A particle in a polyiamond of 34 triangles

·· ·· ▲A ▼B ▲C ▼D ▲E ·· ·· ·· ··
·· ▲F ▼G ▲H ▼I ▲J ▼K ▲L ·· ·· ··
▲M ▼N ▲O ▼P ▲Q ▼R ▲S ▼T ▲U ▼V ▲W
·· ·· ▼X ▲Y ▼Z ▲a ▼b ▲c ▼d ·· ··
·· ·· ·· ▼e ·· ▼f ▲g ▼h ·· ·· ··

These equilateral triangles of side 1 are joined along their common edges. Bound the lowest eigenvalue λ₁ of the continuum −∇² with hard walls. How much must be known about the higher levels?

Bounds are rounded outwards (lower ones down, upper ones up), and the tabulated levels μ are rounded down and Ritz values up. Gaps come from the printed bounds.

The area is 17√3/2, so Faber–Krahn gives λ₁ ≥ 1.234. Along the three lattice directions, chord lengths ℓ are at most (6, 5, 4) in P, Q and R; (5, 4, 4) in H, I, J and Z; (6, 5, 3) in S. Each chord costs at least π²/ℓ², |∇ψ|² is 2/3 of the three squared derivatives' sum, and no triangle, listed or not, has a smaller Σ1/ℓ² than the first, so λ₁ ≥ (2π²/3)(1/36 + 1/25 + 1/16) ≥ 0.8571.

Crouzeix–Raviart functions are linear on each triangle and match only at edge midpoints. Their lowest level μ obeys μu = 16u − 4s, where s sums u over the other edges of an edge's two triangles. By Collatz–Wielandt, the largest s/u for any positive u on the 42 inner edges bounds μ from below:

edge | u | s | s/u ≤
AB | 15 | 28 + 27 = 55 | 3.667
AG | 28 | 15 + 30 + 57 = 102 | 3.643
BC | 27 | 15 + 27 + 55 = 97 | 3.593
CD | 27 | 27 + 55 + 16 = 98 | 3.630
CI | 55 | 27 + 27 + 72 + 75 = 201 | 3.655
DE | 16 | 27 + 31 = 58 | 3.625
EK | 31 | 16 + 62 + 36 = 114 | 3.678
FG | 30 | 28 + 24 + 57 = 109 | 3.634
FN | 24 | 30 + 18 + 40 = 88 | 3.667
GH | 57 | 28 + 30 + 72 + 77 = 207 | 3.632
HI | 72 | 55 + 57 + 77 + 75 = 264 | 3.667
HP | 77 | 57 + 72 + 66 + 87 = 282 | 3.663
IJ | 75 | 55 + 72 + 62 + 86 = 275 | 3.667
JK | 62 | 31 + 75 + 86 + 36 = 228 | 3.678
JR | 86 | 75 + 62 + 93 + 86 = 316 | 3.675
KL | 36 | 31 + 62 + 39 = 132 | 3.667
LT | 39 | 36 + 65 + 41 = 142 | 3.642
MN | 18 | 24 + 40 = 64 | 3.556
NO | 40 | 24 + 18 + 66 + 38 = 146 | 3.650
OP | 66 | 77 + 40 + 38 + 87 = 242 | 3.667
OX | 38 | 40 + 66 + 33 = 139 | 3.658
PQ | 87 | 77 + 66 + 93 + 82 = 318 | 3.656
QR | 93 | 86 + 87 + 82 + 86 = 341 | 3.667
QZ | 82 | 87 + 93 + 56 + 65 = 301 | 3.671
RS | 86 | 86 + 93 + 65 + 72 = 316 | 3.675
ST | 65 | 39 + 86 + 72 + 41 = 238 | 3.662
Sb | 72 | 86 + 65 + 62 + 51 = 264 | 3.667
TU | 41 | 39 + 65 + 20 + 25 = 149 | 3.635
UV | 20 | 41 + 25 + 6 = 72 | 3.600
Ud | 25 | 41 + 20 + 28 = 89 | 3.560
VW | 6 | 20 | 3.334
XY | 33 | 38 + 56 + 25 = 119 | 3.607
YZ | 56 | 82 + 33 + 25 + 65 = 205 | 3.661
Ye | 25 | 33 + 56 = 89 | 3.560
Za | 65 | 82 + 56 + 62 + 39 = 239 | 3.677
ab | 62 | 72 + 65 + 39 + 51 = 227 | 3.662
af | 39 | 65 + 62 + 14 = 141 | 3.616
bc | 51 | 72 + 62 + 28 + 25 = 187 | 3.667
cd | 28 | 25 + 51 + 25 = 101 | 3.608
ch | 25 | 51 + 28 + 11 = 90 | 3.600
fg | 14 | 39 + 11 = 50 | 3.572
gh | 11 | 25 + 14 = 39 | 3.546

So μ ≥ 16 − 4×114/31 = 40/31, from EK and JK. Liu's bound 1/λ₁ ≤ 1/μ + (0.1893h)² allows for what such functions miss on triangles of side h. With h = 1 it gives λ₁ ≥ 1.233. From above, take a continuous piecewise linear ψ with these values on the lattice with h = 1/2, where dots lie on the wall:

             ·   ·   ·   ·   ·
           ·   4   6   6   5   ·
         ·   6  11  13  11   7   ·
       ·   6  13  17  17  14   8   ·
     ·   5  11  17  20  19  15   8   ·   ·   ·
   ·   2   7  14  18  20  18  13   7   2   0   ·
 ·   ·   ·   7  13  16  17  15  10   5   ·   ·   ·
           ·   6   9  11  12  10   5   ·
             ·   3   ·   6   7   5   ·
               ·   ·   ·   3   3   ·
                 ·       ·   ·   ·

With Σψ² = 6413 and Σψψ′ = 17447 over neighbouring pairs, λ₁ ≤ 32(19239 − 17447)/(19239 + 17447) ≤ 1.564. On finer meshes, the same two methods give:

h | edges | μ | lower | upper | gap/upper | time
1/2 | 186 | 1.436 | 1.417 | 1.554 | 8.8% | 10 ms
1/4 | 780 | 1.464 | 1.459 | 1.507 | 3.2% | 30 ms
1/8 | 3192 | 1.4754 | 1.474 | 1.491 | 1.1% | 70 ms
1/16 | 12912 | 1.47957 | 1.4792 | 1.4856 | 0.43% | 0.7 s (also bounding λ₂ to λ₅)

The finest mesh also proves λ₂ ≥ ρ = 3.17. For a normalized trial state u of energy Λ < ρ and a field σ with div σ = −Λu, let η² = ∫|σ − ∇u|². Lehmann–Goerisch gives 1/λ₁ ≤ 1/Λ + ρη²/(Λ²(ρ − Λ)).

degree | triangles | η² | lower | upper Λ | gap/upper | time
2 | 136 | 0.011 | 1.469 | 1.4902 | 1.4% | 20 ms
4 | 136 | 0.0027 | 1.4790 | 1.4841 | 0.34% | 30 ms
2 | 224, graded | 0.0016 | 1.4807 | 1.4838 | 0.21% | 20 ms
4 | 312, graded | 1.3×10⁻⁵ | 1.482354 | 1.482379 | 0.0017% | 50 ms

Keep degree 4 without grading, whose lowest Ritz values are 1.4841, 3.181, 4.180 and 5.679. With n states, ρ must bound level n + 1 and exceed the n-th of these.

n | source of ρ | ρ | λ₁ ≥ | gap/1.4841
1 | two equal discs (Krahn–Szegő) | 2.46 | 1.4773 | 0.46%
1 | h = 1/2 | 3.00 | 1.4787 | 0.36%
1 | h = 1/4 | 3.12 | 1.4789 | 0.35%
1 | h = 1/16 | 3.17 | 1.4790 | 0.34%
2 | h = 1/16 | 4.16 | 1.4798 | 0.29%
4 | h = 1/16 | 6.45 | 1.4805 | 0.24%